Bose–Hubbard model on the pyrochlore lattice at fixed chemical potential: moment bootstrap

Each site of the infinite pyrochlore lattice (corner-sharing tetrahedra) holds any number of bosons, n = b†b. A site has 6 neighbours.
H = −Σ_⟨ij⟩ (b_i†b_j + h.c.) + 8 Σ n_i(n_i − 1) − 10 Σ n_i.
Bound e, the lowest energy per site over all particle numbers.

Bounds and proved ranges are rounded outwards (lower ends down, upper ends up). Gaps come from the rounded bounds.

For a first lower bound, dropping (b_i − b_j)†(b_i − b_j) ≥ 0 from every bond leaves 8n(n − 1) − 16n on each site. For n = 0, 1, 2, … this convex function starts 0, −16, −16, 0, so e ≥ −16.

Trial states give the upper bounds −12.371 from a mean-field product with ⟨n⟩ = 1.33 and |⟨b⟩| = 0.98; −12.453 from a product of clusters of 4 sites.

The bootstrap works with the moments of a large periodic lattice's ground state, which stays a ground state when averaged over the space group, complex conjugation and the global phase. Let 1 be a neighbour of site 0, and average over the choices. Then
e = −10⟨n⟩ + 8⟨b†²b²⟩ − 6⟨b₀†b₁⟩.
Minimizing this under constraints that the ground state obeys gives a lower bound. For any operators O, the matrix ⟨O†O′⟩ is positive (positivity), and ⟨[H, O]⟩ = 0 (stationarity). As no O can lower the energy, the matrix G(O, O′) = ½⟨O†[H, O′] + O′†[H, O]⟩ is positive too (stability). For example,
G(b, b) = 10⟨n⟩ − 16⟨b†²b²⟩ + 6⟨b₀†b₁⟩
G(b†, b†) = −10 + 22⟨n⟩ + 16⟨b†²b²⟩ − 6⟨b₀†b₁⟩
G(n, n) = 6⟨b₀†b₁⟩
G(b², b²) = 4⟨b†²b²⟩ − 32⟨b†³b³⟩ + 12⟨b₀†²b₀b₁⟩
G(b†b², b†b²) = −6⟨b†²b²⟩ − 38⟨b†³b³⟩ − 16⟨b†⁴b⁴⟩ + 12⟨b₀†²b₀b₁⟩ + 6⟨b₀†³b₀²b₁⟩
G(b†², b†²) = −8 + 176⟨n⟩ + 188⟨b†²b²⟩ + 32⟨b†³b³⟩ − 24⟨b₀†b₁⟩ − 12⟨b₀†²b₀b₁⟩
G(b, b†b²) = −6⟨b†²b²⟩ − 16⟨b†³b³⟩ + 6⟨b₀†²b₀b₁⟩

The first rung is positivity for the operators 1, b₀², b₀³, and b, b† and n on site 0 and its 6 neighbours. Later rungs add stationarity and stability, which grow with the moments in use, and these groups of operators with their adjoints (not counting any that the first rung has):
hops (12 operators): b_i†b_j, n_j on bonds at site 0
far (36 operators): b within two steps
cubics (62 operators): b_i, n_i b_i, n_i b_j, b_i†b_j² on the hops' bonds
pairs (25 operators): b_i², b_i b_j there
quartics (37 operators): b_i†²b_i², b_i†²b_i b_j, n_i n_j there
integers: ⟨O†(n₀ − m)(n₀ − m − 1)O′⟩ is positive, for m = 0…3 and O of degree 2 or less
Each dual certificate is checked in interval arithmetic. Its residual is controlled by a priori bounds ⟨b†ᵏbᵏ⟩ ≤ 2.0, 2.0, 1.4, 0.99, … for k = 1, 2, …, which follow from G(bᵏ, bᵏ) ≥ 0.

Each row keeps the earlier constraints. Where there was a choice, the first column shows the gap that each candidate would leave, and the best was taken. Gaps to −12.453 are relative to the size of the best trial state's hopping energy, which is 5.87.
gap if added | added | moments | largest matrix | e ≥ | gap | seconds (other candidates excluded)
– | first rung | 9 | 8 | −18.001 | 95% | 0.02
– | stationarity and stability | 16 | 8 | −18.001 | 95% | 0.03
hops 18%, far 95%, cubics 22%, pairs 95%, quartics 57%, integers 60% | hops | 68 | 20 | −13.536 | 18% | 0.07
far 18%, cubics 13%, pairs 14%, quartics 9.2%, integers 18% | quartics | 179 | 57 | −12.994 | 9.2% | 0.2
far 9.2%, cubics 8.6%, pairs 9.2%, integers 8.8% | cubics | 452 | 57 | −12.960 | 8.6% | 1
far 6.8%, pairs 8.6%, integers 8.1% | far | 706 | 57 | −12.854 | 6.8% | 3
pairs 6.8%, integers 6.4% | integers | 706 | 57 | −12.827 | 6.4% | 2
– | pairs | 706 | 57 | −12.823 | 6.3% | 4
The last rung has 68 stationarity equations. Its gap is 15% without stability, 13%* without quartics, 9.7% without hops, 8.7% without cubics, 8.0% without far, 6.8% without integers, 6.4% without pairs and still 6.3% without stationarity. An asterisk means that the solver stalled short of the optimum, and the entry is the best that was certified with those constraints or some of them.

Some optimal moments of the first and last rungs follow. They are uncertified, and quantities at an optimum use their unrounded values. Extremizing a moment on the last rung, with the energy held below the best trial state's, proves a range for it. A dash marks a first-rung moment that isn't in e, or a range that wasn't calculated.
moment | first rung | last rung | proved range
⟨n⟩ | 1.50 | 1.34 | 1.22 to 1.45
⟨b†²b²⟩ | 0.75 | 0.82 | 0.58 to 1.04
⟨b₀†b₁⟩ | 1.50 | 1.00 | 0.79 to 1.12
⟨n₀n₁⟩ | – | 1.733 | –
⟨b†³b³⟩ | – | 0.159 | –
At the last optimum, G(b, b†b²)² ≤ G(b, b) G(b†b², b†b²) reads 1.61² ≤ 6.26 × 2.28. The density is strictly between 1 and 2, which excludes a Mott insulator of integer filling. In all, −12.823 ≤ e ≤ −12.453. Fitted to the last rung's moments, the operator A ≈ b₀ + 1.44n₀b₀ − 0.34 Σ_j b_j + 0.071n₀ Σ_j b_j − 0.15 Σ_j n_j b_j has ⟨A†A⟩ = 0.00057 before rounding, against 1.3 for its first term alone, so its square is a nearly tight constraint.

With stationarity, stability, hops, quartics and cubics added, at other chemical potentials:
coefficient of Σ n | e ≥ | trial state's e | ⟨n⟩
−2 | −4.23 | −3.80 | 0.69 to 1.00
−6 | −8.10 | −7.64 | 0.91 to 1.24
−14 | −18.91 | −18.30 | 1.42 to 1.77
−18 | −25.86 | −25.22 | 1.69 to 2.02